Frustrating spins 1/2 on a 10-site fragment of the face-centred cubic lattice

All 10 sites have spin s = 1/2. H = Σ J Sᵢ·Sⱼ over 15 bonds:
J = 1 on 1–4, 1–5, 2–6, 2–7, 3–4, 3–7, 4–8, 4–9, 5–9, 6–10, 7–8, 7–10
J = x on 3–8, 4–5, 6–7
As x rises from 0, bound the first point x* at which the ground state's total spin changes.

Bounds are rounded outwards (lower ones down, upper ones up), and the intercepts and slopes of the states' lines are rounded up. Percentages come from the printed bounds.

Write H = A + xB. For x ≤ 0, Lieb–Mattis applies to the sublattices {1,2,3,8,9,10} and {4,5,6,7}, of spins 6×1/2 = 3 and 4×1/2 = 2, so S = 1. Let E be the lowest energy with S = 1, and F that of the other 5 sectors. Certified diagonalization (<0.1 s) gives, at x = 0:
S | multiplets | energy ≥ | slope ⟨B⟩ ≤
0 | 42 | −4.341 | 0.578
1 | 90 | −4.820 | 0.668
2 | 75 | −3.603 | 0.613
3 | 35 | −2.233 | 0.399
4 | 9 | 0.145 | 0.524
The one sector left out has energy ≥ 2.999.

Split B into solvable pieces:
  S₃·S₈ ≥ −(1/2)×(1/2 + 1) = −0.75
  S₄·S₅ ≥ −(1/2)×(1/2 + 1) = −0.75; likewise S₆·S₇
So B ≥ −0.75 − 2×0.75 = −2.25. By Weyl, F ≥ −4.341 − 2.25x while E's state at x = 0 gives E ≤ −4.819 + 0.668x, so x* ≥ 0.478/2.918 ≥ 0.163.

E and F are concave, so they lie above their chords and below their states' lines ⟨A⟩ + x⟨B⟩. The spin holds while one of E's lines is under F's chords, and has changed once one of F's lines is under E's chords. A coarse scan first finds the spin changed at x = 1, so start there.
x = 1: E ≥ −4.202 with line −4.741 + 0.541x, and F ≥ −4.251 (S = 0) with line −3.999 − 0.249x.
  −4.741 + 0.541x minus F's chord is −0.4 at 0 and 0.051 at 1, so x* ≥ 1×0.4/0.451 ≥ 0.886.
  −3.999 − 0.249x minus E's chord is 0.821 at 0 and −0.046 at 1, so x* ≤ 1×0.821/0.867 ≤ 0.947.
x = 0.9: E ≥ −4.257 with line −4.762 + 0.563x, and F ≥ −4.226 (S = 0) with line −3.999 − 0.249x.
  [0, 0.9] is safe: at worst, at 0.9, −4.255 < −4.226.
  −4.762 + 0.563x minus F's chord is −0.0293 at 0.9 and 0.052 at 1, so x* ≥ 0.9 + 0.1×0.0293/0.0813 ≥ 0.9360.
  −3.999 − 0.249x minus E's chord is 0.0339 at 0.9 and −0.046 at 1, so x* ≤ 0.9 + 0.1×0.0339/0.0799 ≤ 0.9425.
x = 0.945: E ≥ −4.2314 with line −4.7538 + 0.5529x, and F ≥ −4.2363 (S = 0) with line −3.9999 − 0.2499x.
  −4.7538 + 0.5529x minus F's chord is −0.03019 at 0.9 and 0.0049905 at 0.945, so x* ≥ 0.9 + 0.045×0.03019/0.0351805 ≥ 0.9386.
  −3.9999 − 0.2499x minus E's chord is 0.03219 at 0.9 and −0.0046555 at 0.945, so x* ≤ 0.9 + 0.045×0.03219/0.0368455 ≤ 0.9394.

So 0.9386 ≤ x* ≤ 0.9394. The width is 0.085% of the lower end, and Weyl's bound reached 17% of that end. To first order in x, S = 0 would cross at (−4.341 + 4.82)/(0.668 − 0.578) ≈ 5.32. Classical spins start to cant near 1.00. Further diagonalization finds a ground state with S = 0 at x = 0.942, 1 and 1.5; S = 0, 1 or 2 (tied to rounding) at x = 2, 3, 5 and 10.